Casimir bounds for Ni₆Cu₆ as a ring of 11 with one edge capped

Sites 1, 2, 3, 5, 9, 11 are Ni²⁺ (s = 1); sites 4, 6, 7, 8, 10, 12 are Cu²⁺ (s = 1/2). H = Σ J Sᵢ·Sⱼ over 13 bonds (model values, cm⁻¹):
J = 100 on 6–7, 7–8
J = 40 on 1–12, 2–12, 3–4, 4–5, 5–6, 8–9, 9–10, 10–11
J = 10 on 1–2, 1–11, 2–3
Bound E₀, the lowest of its 46,656 energies, by splitting H into solvable pieces.

Bounds are rounded outwards (lower ones down, upper ones up). Gaps, the slack and its shares come from the printed numbers.

If H is a sum of pieces, E₀ is at least the sum of their lowest eigenvalues. S(A) sums the spins on the sites A, so S(A)² = Σ s(s+1) + 2Σ Sᵢ·Sⱼ. Two such spins of sizes a and b, coupled to c (written a ⊗ b → c), have S(A)·S(B) = [c(c+1) − a(a+1) − b(b+1)]/2. Images are under (1 2)(3 11)(4 10)(5 9)(6 8).

Minimizing each bond, E₀ ≥ −3×10×1×(1 + 1) − 8×40×(1/2)×(1 + 1) − 2×100×(1/2)×(1/2 + 1) = −530. That would need S₁·S(2,11,12) = −2×2 − 1 = −5, below its minimum −3.5.

A star is a site with some of its neighbours. A linear program shares the couplings among stars:
  5 S₁·S(2,11,12) ≥ −5×1×(5/2 + 1) = −17.5; likewise S₂·S(1,3,12)
  5 S₁·S(11,12) ≥ −5×1×(3/2 + 1) = −12.5; likewise S₂·S(3,12)
  40 S₄·S(3,5) ≥ −40×(1/2)×(2 + 1) = −60; likewise S₁₀·S(9,11)
  40 S₆·S(5,7) ≥ −40×(1/2)×(3/2 + 1) = −50; likewise S₈·S(7,9)
  60 S₇·S(6,8) ≥ −60×(1/2)×(1 + 1) = −60
  30 S₁₂·S(1,2) ≥ −30×(1/2)×(2 + 1) = −45
Pairs in several pieces get their full J: 2×5 = 10 on 1–2, 1–11; 30 + 2×5 = 40 on 1–12; 60 + 40 = 100 on 6–7 (and pairs equivalent by symmetry). So E₀ ≥ −2×17.5 − 2×12.5 − 2×60 − 2×50 − 60 − 45 = −385. No weights do better: ⟨Sᵢ·Sⱼ⟩ = −1 on 1–2; −1.75 on 1–11, 2–3; −0.75 on 1–12, 2–12, 3–4, 4–5, 5–6, 8–9, 9–10, 10–11; −0.5 on 6–7, 7–8 obeys all such inequalities at this energy. But it makes S(1,2,12)² = 4.75 + 2×(−1 − 2×0.75) = −0.25, below its minimum 0.75.

Adding triangles:
  10 S₁·S(11,12) ≥ −10×1×(3/2 + 1) = −25; likewise S₂·S(3,12)
  5 S(1,2,12)² ≥ 5×(1/2)×(3/2) = 3.75
  40 S₄·S(3,5) ≥ −40×(1/2)×(2 + 1) = −60; likewise S₁₀·S(9,11)
  40 S₆·S(5,7) ≥ −40×(1/2)×(3/2 + 1) = −50; likewise S₈·S(7,9)
  60 S₇·S(6,8) ≥ −60×(1/2)×(1 + 1) = −60
  20 S₁₂·S(1,2) ≥ −20×(1/2)×(2 + 1) = −30
Pairs in several pieces get their full J: 20 + 2×10 = 40 on 1–12; 60 + 40 = 100 on 6–7 (and pairs equivalent by symmetry). Subtract the squares' s(s+1) terms, 10×2 + 5×0.75 = 23.75. So E₀ ≥ −2×25 + 3.75 − 2×60 − 2×50 − 60 − 30 − 23.75 = −380.

S(A)², S(B)² and S(A)·S(B) commute, so mixed pieces are solvable too, bonded or not:
  (5/3) S(1,3)·S(2,12) + (5/3) S(2,12)² is least at 2 ⊗ 3/2 → 1/2: (5/3)×(−9/2) + (5/3)×(15/4) = −5/4 [2 images]
  (25/6) S(1,11,12)² ≥ (25/6)×(1/2)×(3/2) = 25/8; likewise S(2,3,12)²
  40 S₄·S(3,5) ≥ −40×(1/2)×(2 + 1) = −60; likewise S₁₀·S(9,11)
  40 S₆·S(5,7) ≥ −40×(1/2)×(3/2 + 1) = −50; likewise S₈·S(7,9)
  60 S₇·S(6,8) ≥ −60×(1/2)×(1 + 1) = −60
  (80/3) S₁₂·S(1,2) + (10/3) S(1,2)² is least at 1/2 ⊗ 2 → 3/2: (80/3)×(−3/2) + (10/3)×6 = −20
  −10 S₃·S₁₂ ≥ −10×1×(1/2) = −5; likewise S₁₁·S₁₂
Pairs in several pieces get their full J: 20/3 + 2×5/3 = 10 on 1–2; 25/3 + 5/3 = 10 on 1–11; 80/3 + 25/3 + 10/3 + 5/3 = 40 on 1–12; 25/3 + 5/3 − 10 = 0 on 3–12; 60 + 40 = 100 on 6–7 (and pairs equivalent by symmetry). Subtract the squares' s(s+1) terms, (80/3)×2 + (35/3)×(3/4) = 745/12. So E₀ ≥ −2×5/4 + 2×25/8 − 2×60 − 2×50 − 60 − 20 − 2×5 − 745/12 = −1105/3.

Any state's mean energy bounds E₀ from above. A collinear state with 3, 5, 7, 9, 11, 12 down frustrates 1–2 and gives −2×25 − 8×20 − 2×10 + 10 = −220. In a coupled state Sᵢ acts as gᵢS(A) (projection theorem), with g = 1 at first. Joining A to B adds the energy K times the product S(A)·S(B), where K = Σ J gᵢgⱼ over the bonds between them:
  Align S(1,2) to 2: g = 1/2, inner bonds 10×1 = 10.
  Align S(3,5) to 2: g = 1/2.
  Align S(6,8) to 1: g = 1/2.
  Align S(9,11) to 2: g = 1/2.
  S(1,2) with S₁₂, 2 ⊗ 1/2 → 3/2: product (3.75 − 6 − 0.75)/2 = −1.5, K = 2×40×(1/2) = 40, energy −60; g scales by (6 − 1.5)/3.75 = 6/5 and −1/5.
  S(3,5) with S₄, 2 ⊗ 1/2 → 3/2: product (3.75 − 6 − 0.75)/2 = −1.5, K = 2×40×(1/2) = 40, energy −60; g scales by (6 − 1.5)/3.75 = 6/5 and −1/5.
  S(9,11) with S₁₀, 2 ⊗ 1/2 → 3/2: product (3.75 − 6 − 0.75)/2 = −1.5, K = 2×40×(1/2) = 40, energy −60; g scales by (6 − 1.5)/3.75 = 6/5 and −1/5.
  S(6,8) with S₇, 1 ⊗ 1/2 → 1/2: product (0.75 − 2 − 0.75)/2 = −1, K = 2×100×(1/2) = 100, energy −100; g scales by (2 − 1)/0.75 = 4/3 and −1/3.
  S(3,4,5) with S(9,10,11), 3/2 ⊗ 3/2 → 3: product (12 − 3.75 − 3.75)/2 = 2.25, K = 0, energy 0; g scales by 1/2 and 1/2.
  S(1,2,12) with S(6,7,8), 3/2 ⊗ 1/2 → 2: product (6 − 3.75 − 0.75)/2 = 0.75, K = 0, energy 0; g scales by (3.75 + 0.75)/6 = 3/4 and 1/4.
  S(1,2,6,7,8,12) with S(3,4,5,9,10,11), 2 ⊗ 3 → 1: product (2 − 6 − 12)/2 = −8, K = 2×10×(3/10)×(9/20) + 2×40×(1/6)×(3/10) = 6.7, energy −53.6.
So E₀ ≤ 10 − 3×60 − 100 − 53.6 = −323.6, with S = 1.

method | certified E₀ | relative gap to −343.24
13 bonds | ≥ −530.00 | 54%
+ 18 stars | ≥ −385.00 | 12%
+ 1 triangle | ≥ −380.00 | 11%
12 pieces as above | ≥ −368.34 | 7.3%
best mixed pieces found on pairs, ≤ 6 connected sites, stars or bicliques (0.2 s) | ≥ −367.65 | 7.1%
SDP, ⟨O†O⟩ ≥ 0 for O linear in the spins (36 moments, <0.1 s) | ≥ −561.92 | 64%
SDP, O quadratic (970 moments, 0.8 s) | ≥ −347.17 | 1.1%
collinear | ≤ −220.00 | 36%
coupled | ≤ −323.60 | 5.7%
matrix-product state (70 multiplets kept, S = 1, 0.7 s) | ≤ −343.24 | 0

Uncertified ⟨Sᵢ·Sⱼ⟩, averaged over images, in the matrix-product state (coupled state in brackets): 0.677 (1.000) on 1–2, −1.510 (−1.080) on 1–11, −0.706 (−0.750) on 1–12, −0.721 (−0.750) on 3–4, −0.736 (−0.750) on 4–5, −0.674 (−0.400) on 5–6, −0.464 (−0.500) on 6–7. The last split's slack, −343.24 + 368.34 = 25.1, divides among its pieces by how far their means in that state (from unrounded correlations) exceed their minima:
piece | mean | minimum | share with images
40 S₆·S(5,7) | −45.55 | −50 | 35%
60 S₇·S(6,8) | −55.7 | −60 | 17%
40 S₄·S(3,5) | −58.27 | −60 | 14%
(5/3) S(1,3)·S(2,12) + (5/3) S(2,12)² | 0.3 | −1.25 | 12%
(25/6) S(1,11,12)² | 4.44 | 3.125 | 10%
−10 S₃·S₁₂ | −3.74 | −5 | 10%
(80/3) S₁₂·S(1,2) + (10/3) S(1,2)² | −19.78 | −20 | 1%
Rounding makes the shares total 99%.